Counting the bound states of the well e^(−r) + 4e^(−8r)

In the continuum in three dimensions, H = −∇² + V(r) (ħ = 1, mass ½), with V(r) = −150(e^(−r) + 4e^(−8r)). For E = 0, −10 and −40, limit the number N(ℓ) of levels below E with angular momentum ℓ, and the total Σ(2ℓ + 1)N(ℓ).

Limits and their constants are rounded outwards to the digits shown (lower ones down, upper ones up), before being turned into whole counts. The tables' limits and the percentages come from the printed numbers.

In t = ln r, N(ℓ) counts the levels of −d²/dt² − q below −λ², where λ = ℓ + ½ and q = r²(E − V). At E = 0, q = 150r²(1 + 4e^(−7r))e^(−r), which peaks at r ≈ 2.0. As q ≤ 81.21 ≤ 9.5², only ℓ ≤ 8 can count (Hardy). Each nodal interval needs its own share of ∫q₊^p dt, where q₊ = max(q, 0) (Bargmann for p = 1, otherwise Glaser–Martin–Grosse–Thirring):
∫q₊ dt = 1275/8 ≈ 159.38, times 1/2, gives N ≤ 79.69/λ
∫q₊² dt = 1074340625/124416 ≈ 8635.1, times 3/16, gives N ≤ 1620/λ³
∫q₊⁴ dt ≈ 3.9150×10⁷, times 945/8192, gives N ≤ 4517000/λ⁷
∫√q₊ dt ≈ 26.939, times 2/π, gives N ≤ 17.15, as V is monotonic (Calogero–Cohn)
Solvable wells in t, with y ∝ r^b, give both limits. Morse's c + A(2y − y²) has ⌈(√A − √(λ² − c))/|b| − ½⌉ levels. Pöschl and Teller's c + Ay/(1 + y)² has ⌈(√(A + b²/4) − 2√(λ² − c))/b − ½⌉ levels. A negative count means none. Interval arithmetic proves:
(a) Aimed at ℓ = 6, y = √(r/2) allows q ≥ −200.79 + 280(2y − y²), so N ≥ ⌈32.966 − 2√(λ² + 200.79)⌉.
(b) Aimed at ℓ = 0, y = r/2.5 allows q ≥ −1.29 + 66(2y − y²), so N ≥ ⌈7.624 − √(λ² + 1.29)⌉.
(c) Aimed at ℓ = 6, y = (r/1.9)^(5/2) allows q ≤ 19.75 + 260y/(1 + y)², so N ≤ ⌈5.970 − 4√(λ² − 19.75)/5⌉ for λ² > 19.75.
(d) Aimed at ℓ = 0, y = (r/1.8)^(3/2) allows q ≤ 332y/(1 + y)², so N ≤ ⌈11.658 − 4λ/3⌉.
The table has the three integral limits that depend on λ, which are to be rounded down, and the lettered ones, which are to be rounded up. Then come the range that all the limits prove, Calogero and Cohn's included, and the true N from a validated node count.
ℓ | p=1 | p=2 | p=4 | (a) | (b) | (c) | (d) | proved | N
0 | 159.4 | 13000 | 579000000 | 4.60 | 6.38 | none | 10.992 | 7–11 | 8
1 | 53.2 | 480 | 265000 | 4.46 | 5.74 | none | 9.66 | 6–10 | 7
2 | 31.9 | 104 | 7410 | 4.18 | 4.87 | none | 8.33 | 5–9 | 6
3 | 22.8 | 37.8 | 703 | 3.77 | 3.94 | none | 6.992 | 4–7 | 5
4 | 17.8 | 17.8 | 121 | 3.23 | 2.98 | 5.41 | 5.66 | 4–6 | 4
5 | 14.5 | 9.74 | 29.7 | 2.56 | 2.007 | 3.38 | 4.33 | 3–4 | 3
6 | 12.3 | 5.90 | 9.22 | 1.78 | 1.02 | 2.18 | 2.992 | 2–3 | 2
7 | 10.7 | 3.84 | 3.39 | 0.90 | 0.03 | 1.14 | 1.66 | 1–2 | 2
8 | 9.38 | 2.64 | 1.41 | −0.09 | −0.96 | 0.18 | 0.33 | 0–1 | 1
The total, 236, is bracketed by 7 + 18 + 25 + 28 + 36 + 33 + 26 + 15 = 188 and 11 + 30 + 45 + 49 + 54 + 44 + 39 + 30 + 17 = 319. For ℓ ≤ 8, Bargmann alone allows 1393, and all the integrals 651. Numerically, as λ rises from ½, N drops at λ ≈ 1.464, 2.494, 3.449, 4.420, 5.437, 6.473, 7.504 and 8.520. These have Σλ ≈ 39.761 and Σλ³ ≈ 1619.0, which are 50% and 99.9% of their Lieb–Thirring limits, 79.69 and 1620.

At E = −10, q = 10r²(−1 + 15e^(−r) + 60e^(−8r)), which peaks at r ≈ 1.4 and vanishes at 2.71. As q ≤ 52.98 ≤ 7.5², only ℓ ≤ 6 can count. The integrals are about 85.627, 3000.1, 5719000 and 17.890, so N ≤ 42.82/λ, 562.6/λ³, 659800/λ⁷ and 11.39.
(a) Aimed at ℓ = 0, y = (r/1.5)^(5/4) allows q ≥ −0.26 + 51(2y − y²), so N ≥ ⌈5.213 − 4√(λ² + 0.26)/5⌉.
(b) Aimed at ℓ = 4, y = (r/1.3)³ allows q ≤ 14.58 + 168y/(1 + y)², so N ≤ ⌈3.850 − 2√(λ² − 14.58)/3⌉ for λ² > 14.58.
(c) Aimed at ℓ = 0, y = r/3 allows q ≤ 82(2y − y²), so N ≤ ⌈8.556 − λ⌉.
ℓ | p=1 | p=2 | p=4 | (a) | (b) | (c) | proved | N
0 | 85.7 | 4510 | 84500000 | 4.64 | none | 8.06 | 5–9 | 5
1 | 28.6 | 167 | 38700 | 3.94 | none | 7.06 | 4–8 | 5
2 | 17.2 | 36.1 | 1090 | 3.17 | none | 6.06 | 4–7 | 4
3 | 12.3 | 13.2 | 103 | 2.38 | none | 5.06 | 3–6 | 3
4 | 9.52 | 6.18 | 17.7 | 1.58 | 2.27 | 4.06 | 2–3 | 2
5 | 7.79 | 3.39 | 4.34 | 0.79 | 1.22 | 3.06 | 1–2 | 1
6 | 6.59 | 2.05 | 1.35 | −0.01 | 0.35 | 2.06 | 0–1 | 1
The total, 103, is bracketed by 5 + 12 + 20 + 21 + 18 + 11 = 87 and 9 + 24 + 35 + 42 + 27 + 22 + 13 = 172.

At E = −40, q = 10r²(−4 + 15e^(−r) + 60e^(−8r)), which peaks at r ≈ 0.77 and vanishes at 1.32. As q ≤ 18.22 ≤ 4.5², only ℓ ≤ 3 can count. The integrals are about 31.561, 394.39, 88382 and 10.728, so N ≤ 15.79/λ, 73.95/λ³, 10200/λ⁷ and 6.83.
(a) Aimed at ℓ = 0, y = (r/0.72)^(5/4) allows q ≥ −0.25 + 18(2y − y²), so N ≥ ⌈2.894 − 4√(λ² + 0.25)/5⌉.
(b) Aimed at ℓ = 2, y = r/0.77 allows q ≤ 0.22 + 18(2y − y²), so N ≤ ⌈3.743 − √(λ² − 0.22)⌉.
(c) Aimed at ℓ = 0, y = r/0.71 allows q ≤ 19(2y − y²), so N ≤ ⌈3.859 − λ⌉.
ℓ | p=1 | p=2 | p=4 | (a) | (b) | (c) | proved | N
0 | 31.6 | 592 | 1310000 | 2.32 | 3.57 | 3.36 | 3–4 | 3
1 | 10.6 | 21.92 | 597 | 1.62 | 2.32 | 2.36 | 2–3 | 2
2 | 6.32 | 4.74 | 16.8 | 0.85 | 1.29 | 1.36 | 1–2 | 2
3 | 4.52 | 1.73 | 1.59 | 0.06 | 0.28 | 0.36 | 1 | 1
The total, 26, is bracketed by 3 + 6 + 5 + 7 = 21 and 4 + 9 + 10 + 7 = 30.